Weighted clusters for the spin-1/2 ring-exchange model on a bond-depleted body-centred cubic lattice, J = (0.2, 0.3, 0.3, 1), K = 0.5

Spins 1/2 sit on an infinite body-centred cubic lattice with 1/4 of its bonds removed. Its 3D cell has four sites (A1, A2, B1, B2), and A2(0,1,0) is A2 shifted by (0,1,0) cells. Each cell's twelve bonds form four symmetry classes:
class 1, J₁ = 0.2: A1–A2, A1–A2(0,1,0) (making chains)
class 2, J₂ = 0.3: B1–B2, B1–B2(1,0,0), B1–B2(0,1,0), B1–B2(1,1,0) (making sheets)
class 3, J₃ = 0.3: A1–A2(−1,0,0), A1–A2(−1,1,0) (making chains)
class 4, J₄ = 1: A1–B1, A1–B2(0,1,1), A2–B1(−1,0,1), A2–B2 (making chains)
H = Σ J Sᵢ·Sⱼ + K Σ R counts each bond once, with K = 0.5 and ħ = 1. Each cell has a term R on the rings A1–A2–B1(−1,0,1)–B2(0,1,1), A1–A2–B2–B1, A1–A2(0,1,0)–B1(−1,1,1)–B2(0,1,1) and A1–A2(0,1,0)–B2(0,1,0)–B1. It is the cyclic permutation of the four spins plus its inverse. Bound the ground-state energy per site, e.

Bounds are rounded outwards (lower ones down, upper ones up). Unless stated otherwise, gaps and percentages come from the printed numbers.

Let c₁, c₂, c₃, c₄ be the means of ⟨S·S⟩ over each class and r that of ⟨R⟩ over the rings. Then e = 0.1 c₁ + 0.3 c₂ + 0.15 c₃ + c₄ + 0.5 r. One bond has S·S = −3/4, 1/4 at total spin 0, 1, with levels −0.15, 0.05 in class 1; −0.225, 0.075 in classes 2 and 3; −0.75, 0.25 in class 4. R lies between −2 and 2. Term by term, e ≥ −(1/2) × 0.15 − (3/2) × 0.225 − 0.75 − 1 = −2.1625.

Any state bounds e from above. These repeat a unit along the given cell vectors, perhaps with commuting or disjoint gates on top, so that interval arithmetic can evaluate them on the infinite lattice.
optimized unit | repeated by | e ≤
eight unentangled spins | (1,0,0) (1,−1,−2) (0,1,0) | −0.3875 + 10⁻⁶
one 16-site cluster | (2,0,0) (2,−1,−2) (0,1,0) | −0.6603
one 16-site cluster joined by four 4-site gates | (2,0,0) (2,−1,−2) (0,1,0) | −0.6779

For Anderson's cluster bound, spread one cell's total couplings, 0.4 for c₁, 1.2 for c₂, 0.6 for c₃, 4 for c₄ and 2 for r, over the matching terms in a cluster, to make an operator W. Averaged over its symmetry copies, ⟨W⟩ = 4e in the ground state, so e ≥ λ/4 for its lowest eigenvalue λ. The weights can be tuned, and other terms added with weights that cancel over equivalent places, since neither changes that average. These are five of 38 clusters tried with tuned weights, each the best trade-off of bound and simplicity in its size range, except IV, picked as a weaker contrast:
I, a hexagon with two of its 21 neighbours: A1, B1, B2, B1(0,−1,0), A1(0,−1,0), A2(−1,0,0), A2, A1(0,−1,−1)
II, A1 with four of its six neighbours and five further sites: A1, A2, A2(0,1,0), A1(1,0,0), B1, B2(0,1,1), B2, B2(0,1,0), B1(−1,0,1), B1(−1,1,1)
III, B1 with its six neighbours and six further sites: B1, A1, A2(1,0,−1), B2, B2(1,0,0), B2(0,1,0), B2(1,1,0), A2, A2(0,1,0), A1(1,0,−1), A1(1,−1,−1), A1(1,0,0), A2(0,0,−1)
IV, a square with eight of its 16 neighbours and one further site: A1, A2, A1(1,0,0), A2(0,1,0), A2(1,0,0), A2(1,1,0), A1(2,0,0), B1, B2(0,1,1), B2, B2(0,1,0), B1(−1,0,1), B1(−1,1,1)
V, B1 with its six neighbours and eight further sites: B1, A1, A2(1,0,−1), B2, B2(1,0,0), B2(0,1,0), B2(1,1,0), B1(0,1,0), B1(0,−1,0), A2, A2(0,1,0), A1(1,0,−1), A1(1,−1,−1), A1(1,0,0), A2(0,0,−1)

The table has certified lower bounds on e, with the number of free weights in brackets. The gap is from a row's best bound to the best trial state's energy, relative to 0.8029, that state's depth below the infinite-temperature energy 0.125.
cluster | sites | bonds by class | equal weights | tuned weights | added pair terms | added four-site terms | gap | seconds
I | 8 | 2+2+2+4 | −1.2248 | −1.2014 (2) | −1.1903 (3) | none free | 64% | 0.2
II | 10 | 2+4+2+6 | −1.0046 | −0.9847 (1) | −0.9713 (3) | −0.9641 (11) | 36% | 0.5
III | 13 | 4+4+4+6 | −1.1412 | −0.9626 (1) | −0.9573 (6) | not run | 35% | 0.7
IV | 13 | 4+4+4+6 | −1.0567 | −0.9847 (3) | −0.9691 (8) | not run | 36% | 0.7
V | 15 | 4+8+4+6 | −1.1368 | −0.9626 (2) | −0.9542 (11) | not run | 34% | 11
On V, tuned weights close 38% of the gap from −1.1368 and added pair terms 1.8%. The 10 sites of II beat the 13 of IV by 0.005.

Number the sites of III from 1 to 13. Each row's terms share its weight evenly.
for | terms | equal weight | mean in a ground state of that W | tuned weight
c₁ | 2–8, 2–9, 3–10, 3–11 | 0.4 | −0.093 | 0.4
c₂ | 1–4, 1–5, 1–6, 1–7 | 1.2 | −0.119 | 1.2
c₃ | 8–12, 9–12, 10–13, 11–13 | 0.6 | −0.105 | 0.6
c₄ | 1–2, 1–3 | 4/3 | 0.050 | 3.1
c₄ | 4–8, 5–11, 6–9, 7–10 | 8/3 | −0.636 | 0.9
r | 2–8–4–1, 2–9–6–1, 10–3–1–7, 11–3–1–5 | 2 | −1.346 | 2
Equal weights let c₄ be −0.636 on 4–8 but 0.050 on the equivalent 1–2. Tuning gives these two terms the weights 0.23 and 1.6, and both means become −0.229 in a mixture of the tuned W's lowest states. For total Sᶻ = 1/2, 3/2, 5/2, 7/2, 9/2, W's lowest levels are −3.8501, −3.8501, −3.6853, −3.4163, −3.0527, and no other sector goes below the least of them. With these rounded weights, interval Cholesky factorization proves W ≥ −3.8501, so e ≥ −0.9626.

That optimum still tells apart operators that the lattice makes equivalent. Added terms equalize the sets (a), (b) and (c) in turn, each the best of up to four tried, using four of the five further free weights.
set | added terms | mean just before its turn | weight
(a) | S·S on 1–8, 1–9, 1–10, 1–11 | 0.025 | −0.33
(a) | S·S on 2–4, 2–6, 3–5, 3–7 | 0.069 | 0.4
(a) | S·S on 4–13, 5–12, 6–13, 7–12 | 0.097 | −0.07
(b) | S·S on 1–12, 1–13 | 0.040 | 0.29
(b) | S·S on 4–11, 5–8, 6–10, 7–9 | −0.017 | −0.29
(c) | S·S on 2–13, 3–12 | 0.055 | 0.03
(c) | S·S on 8–11, 9–10 | −0.030 | −0.03
The six earlier weights are now 0.4, 1.2, 0.6, 3.06, 0.94, 2. With this rounding, W ≥ −3.8304, so e ≥ −0.9576, a gain of 0.005. With unrounded weights, the three steps bring 44%, 48% and 8% of the gain. The table's −0.9573 comes from a separate certificate, with all six free weights tuned to seven decimals.

The best lower bound is the table's entry for V with added pair terms, whose certificate isn't printed. So −0.9542 ≤ e ≤ −0.6779, which is 0.2904 to 0.5667 below the unentangled state's −0.3875. Diagonalizing 20 sites with periods (2,−1,0) (1,1,−1) (0,1,1) gives an uncertified −0.7457.
uncertified mean | optimum of cluster V | best trial state | difference × coefficient in e
c₁ | −0.2168 | −0.0306 | 0.0186
c₂ | −0.0670 | −0.0145 | 0.0158
c₃ | −0.1863 | 0.0000 | 0.0279
c₄ | −0.2321 | −0.3282 | −0.0961
r | −1.3046 | −0.6848 | 0.3099
The last column adds up to 0.2761, which differs from cluster V's gap of 0.2763 owing to rounding.

Retuning cluster III, without added terms, at other values of K gives these bounds, beside some of its uncertified means:
K | e ≥ | r
−0.1 | −0.6590 | 0.52
0.1 | −0.5974 | −0.03
0.3 | −0.7120 | −1.06
0.7 | −1.2347 | −1.39
0.9 | −1.5195 | −1.44
1.3 | −2.0996 | −1.46
Used as a trial state at another K, the original ground state has energy e + (r)(K − 0.5), which can't be below that row's bound. Since e ≤ −0.6779, K = 1.3 gives r ≥ (−2.0996 + 0.6779)/0.8 ≥ −1.778 and K = 0.1 gives r ≤ (−0.5974 + 0.6779)/(−0.4) ≤ −0.201.